How much do the electrons of Hf³⁴⁺ repel?

Hf³⁴⁺ (strontium-like hafnium) has 38 electrons and a fixed nucleus, with H = Σᵢ(−½∇ᵢ² − 72/rᵢ) + W (continuum, nonrelativistic, atomic units), where W sums 1/rᵢⱼ over 703 pairs. Bound ⟨W⟩ and ⟨Σ1/rᵢ⟩ in an exact ground state, of energy E.

Bounds are rounded outwards (lower ones down, upper ones up). The gap and percentages come from the printed numbers.

The Hartree–Fock determinant [Kr] 4d² ³F gives E ≤ −13676. So for any number t, a lower bound L on H + tW gives, in the ground state, t⟨W⟩ ≥ L − E ≥ L + 13676. Smearing the 38 electrons to Gaussians of width s lowers their repulsion, and their difference from a screening charge (charges q shaped like exp(−r²/a²)) has a positive Coulomb energy. Dropping that square gives Onsager's inequality W ≥ Σᵢu(rᵢ) − D, with u(r) = maxₛ[Σq erf(r/√(a² + s²))/r − 1/(√(2π)s)] and D = ΣΣqq′/√(π(a² + a′²)). That leaves independent electrons, whose lowest levels we add up. At t = 0, (q, a) = (1.7, 0.02), (5.6, 0.057), (16.9, 0.15), (13.8, 0.38) gives D ≤ 3234.91 (the unrounded sum of self-energies near 57.6, 219, 760, 200 and cross terms near 178, 214, 69.6, 666, 227, 644). At a few radii, with one term for each Gaussian and the smeared electron's self-energy last, adding the terms as rounded:

r | best s | u(r) | screened charge 72 − ru
0.01 | 0.014 | 74 + 107 + 126 + 41 − 28 = 320 | 68.8
0.02 | 0.016 | 62 + 103 + 126 + 41 − 25 = 307 | 65.9
0.05 | 0.026 | 32.9 + 83.0 + 120.9 + 40.6 − 15.3 = 262.1 | 58.9
0.1 | 0.040 | 17.0 + 53.6 + 107.8 + 39.8 − 10.0 = 208.2 | 51.2
0.2 | 0.068 | 8.5 + 28.0 + 77.2 + 37.0 − 5.9 = 144.8 | 43.0
0.5 | 0.18 | 3.40 + 11.20 + 33.71 + 25.04 − 2.22 = 71.13 | 36.4
1 | 0.42 | 1.70 + 5.60 + 16.87 + 13.63 − 0.95 = 36.85 | 35.2

Lower bounds on the filled levels of −½∇² − 72/r + u are 1s² −2287.72, 2s² −422.06, 2p⁶ −407.82, 3s² −136.05, 3p⁶ −129.38, 3d¹⁰ −116.76, 4s² −61.52, 4p⁶ −58.60, 4d² −53.31, so E ≥ −10663.72 − 3234.91 ≥ −13899. That gap, 223 or 1.6% of the upper bound's size, gets divided by t, so t can't be small, while a large t distorts the atom.

The ground state's kinetic energy is |E| (virial theorem), so rescaling it gives the sharper 2|E| − t⟨W⟩ ≤ 2√(|E||L|). As |E| − √(|E||L|) grows with |E| here, 13676 may stand for |E|. The table shows both versions.

t | L | ⟨W⟩, plain | ⟨W⟩, rescaled
−1 | −17172 | ≤ 3496 | ≤ 3298
−0.95 | −16993 | ≤ 3492 | ≤ 3303
−0.7 | −16119 | ≤ 3490 | ≤ 3347
−0.5 | −15451 | ≤ 3550 | ≤ 3442
−0.3 | −14809 | ≤ 3777 | ≤ 3702
−0.15 | −14346 | ≤ 4467 | ≤ 4414
0.15 | −13468 | ≥ 1386 | ≥ 1391
0.3 | −13054 | ≥ 2073 | ≥ 2097
0.5 | −12527 | ≥ 2298 | ≥ 2348
0.7 | −12033 | ≥ 2347 | ≥ 2422
1 | −11359 | ≥ 2317 | ≥ 2424
1.5 | −10487 | ≥ 2126 | ≥ 2266

At t = −1, the repulsion is gone, and L = −72²(2/2 + 8/8 + 18/18 + 10/32). Hence ⟨W⟩ ≤ 2(13676 − √(13676 × 17172))/(−1) ≤ 3298.

At t = 1, with u and D multiplied by 2, (q, a) = (1.9, 0.022), (6.9, 0.069), (17.7, 0.22), (10.1, 0.77) gives 2D ≤ 4634.02 (the unrounded sum of self-energies near 131, 551, 1136, 106 and cross terms near 409, 343, 56.2, 1195, 203, 504) and, per electron, the lower bounds 1s² −2088.22, 2s² −278.36, 2p⁶ −255.23, 3s² −41.50, 3p⁶ −32.69, 3d¹⁰ −16.20, 4s² −3.90, 4p⁶ −1.77, 5s² −0.16, so H + tW ≥ −6724.42 − 4634.02 ≥ −11359. Hence ⟨W⟩ ≥ 2(13676 − √(13676 × 11359))/1 ≥ 2424.

So 2424 ≤ ⟨W⟩ ≤ 3298, around the determinant's 3104. The width is 28% of that value and 3.9 times the energy gap, and rescaling removed 24% of the plain interval. The virial theorem also gives 72⟨Σ1/rᵢ⟩ = ⟨W⟩ + 2|E|, so ⟨Σ1/rᵢ⟩ is between (2424 + 27352)/72 ≥ 413 and (3298 + 27798)/72 ≤ 432. The determinant has 2 × 71.5 + 2 × 16.8 + 6 × 16.8 + 2 × 6.5 + 6 × 6.4 + 10 × 6.4 + 2 × 3.1 + 6 × 3.1 + 2 × 3.0 ≈ 424, subshell by subshell. The ratio of repulsion to nuclear attraction, ⟨W⟩/(⟨W⟩ + 2|E|), lies between 0.080 and 0.108.